Barta's bound for the XXZ model on a 14-site fragment of the honeycomb lattice

For 14 spins 1/2, H = Σ (SᵢˣSⱼˣ + SᵢʸSⱼʸ + 2 SᵢᶻSⱼᶻ) over 15 bonds: 1–4, 2–3, 2–6, 3–7, 4–5, 4–8, 5–9, 6–10, 7–8, 7–11, 8–12, 9–13, 10–11, 11–14, 12–13. Bound the lowest energy E with total Sᶻ = 0, and the step from E to the lowest energy with Sᶻ = 1.

Bounds are rounded outwards (lower ones down, upper ones up) unless marked “about”, and the stars' minima are rounded down. Errors and the step's range come from the printed bounds.

Rotating the sublattice {1,3,5,6,8,11,13} by π about z (Marshall) makes every exchange element −1/2, so E ≥ min Hψ/ψ for any ψ > 0 on the 3432 configurations with 7 spins down. If a counts antiparallel bonds, ψ = 1 has Hψ/ψ = 7.5 − 1.5a. As a is at most 15 and averages 15×2×7×7/(14×13) = 105/13, −15 ≤ E ≤ −4.615.

Take ψ = tᵃ with t = 1.56. Exchanging an antiparallel bond's spins adds −½t^(the change in a) to the diagonal energy. The worst configuration at each a:
a | configurations | down spins of the worst | Hψ/ψ
15 | 2 | {1,3,5,6,8,11,13} | −7.5 − ½(8t⁻² + 4t⁻³ + 3t⁻⁴) ≥ −9.924
13 | 34 | {2,4,7,9,10,11,12} | −5.5 − ½(t² + 1 + t⁻¹ + 7t⁻² + 2t⁻³ + t⁻⁴) ≥ −9.324
12 | 60 | {1,5,6,7,8,11,13} | −4.5 − ½(t³ + 2 + 2t⁻¹ + 6t⁻² + t⁻³) ≥ −9.404
11 | 242 | {1,3,5,6,7,11,13} | −3.5 − ½(t⁴ + 4 + 2t⁻¹ + 4t⁻²) ≥ −9.925
10 | 452 | {1,6,7,8,9,11,13} | −2.5 − ½(t³ + t² + 5 + 2t⁻¹ + t⁻²) ≥ −8.962
9 | 630 | {1,3,6,7,9,11,13} | −1.5 − ½(t⁴ + 3t² + 2 + t⁻¹ + 2t⁻²) ≥ −9.844
8 | 700 | {2,4,6,8,9,10,12} | −0.5 − ½(t⁴ + t³ + t² + 2 + t⁻¹ + 2t⁻²) ≥ −8.308
7 | 598 | {1,3,7,9,10,11,13} | 0.5 − ½(t⁴ + 6t²) ≥ −9.763
6 | 412 | {2,4,5,6,8,10,12} | 1.5 − ½(t⁴ + t³ + 4t²) ≥ −8.227
5 | 222 | {1,2,4,6,8,10,12} | 2.5 − ½(t⁴ + 2t³ + 2t²) ≥ −6.692
4 | 72 | {2,3,6,7,8,12,13} | 3.5 − ½(2t⁴ + 2t²) ≥ −4.857
3 | 6 | {1,2,3,6,7,10,11} | 4.5 − ½(t⁴ + 2t²) ≥ −0.895
1 | 2 | {1,4,5,8,9,12,13} | 6.5 − ½(t⁴) ≥ 3.538
So E ≥ −9.925. Raising t worsens the row a = 11, and lowering it a = 15. Numerically, those values of a hold 9.4% and 51% of the true state's weight.

For comparison, a star of d bonds with Sᶻ = m has its lowest level at −Δ/4 − ½√((d+1)²/4 + (Δ² − 1)m²) if |m| ≤ (d − 1)/2, where Δ = 2 is the zz coupling. Its polarized states, at Δd/4, lie higher. H is the sum of the stars of 1, 2 and 3 bonds around {1,3,5,6,8,11,13}, with the minima −0.5 − 2/4, −0.5 − ½√(1.5² + 3×0.5²) and −0.5 − ½√(2² + 3×1²), so E ≥ −1 − 4×1.367 − 2×1.823 = −10.114.

The eigenvector certifies −8.96993 ≤ E ≤ −8.96992. Barta's and Rayleigh's bounds, each optimized, with parameters counted after symmetry and errors relative to that upper end:
  tᵃ (1 parameter): −9.924 (11%) and −8.517 (5.0%)
  a factor per bond (8 parameters, 0.1 s): −9.570 (6.7%) and −8.623 (3.9%)
  + pairs at distance 2 (18 parameters, 0.3 s): −9.295 (3.6%) and −8.746 (2.5%)
  + all pairs (42 parameters, 0.7 s): −9.138 (1.9%) and −8.931 (0.43%)
Rayleigh's best t is about 2.216, and at its unrounded value Barta's bound is about −26.3.

With 6 spins down, such functions give [−8.626, −8.393]. So by them alone the step lies between −8.626 + 8.931 = 0.305 and −8.393 + 9.138 = 0.745. That sector's eigenvector certifies [−8.41192, −8.41191], and the two eigenvectors narrow the difference to [0.558, 0.55802].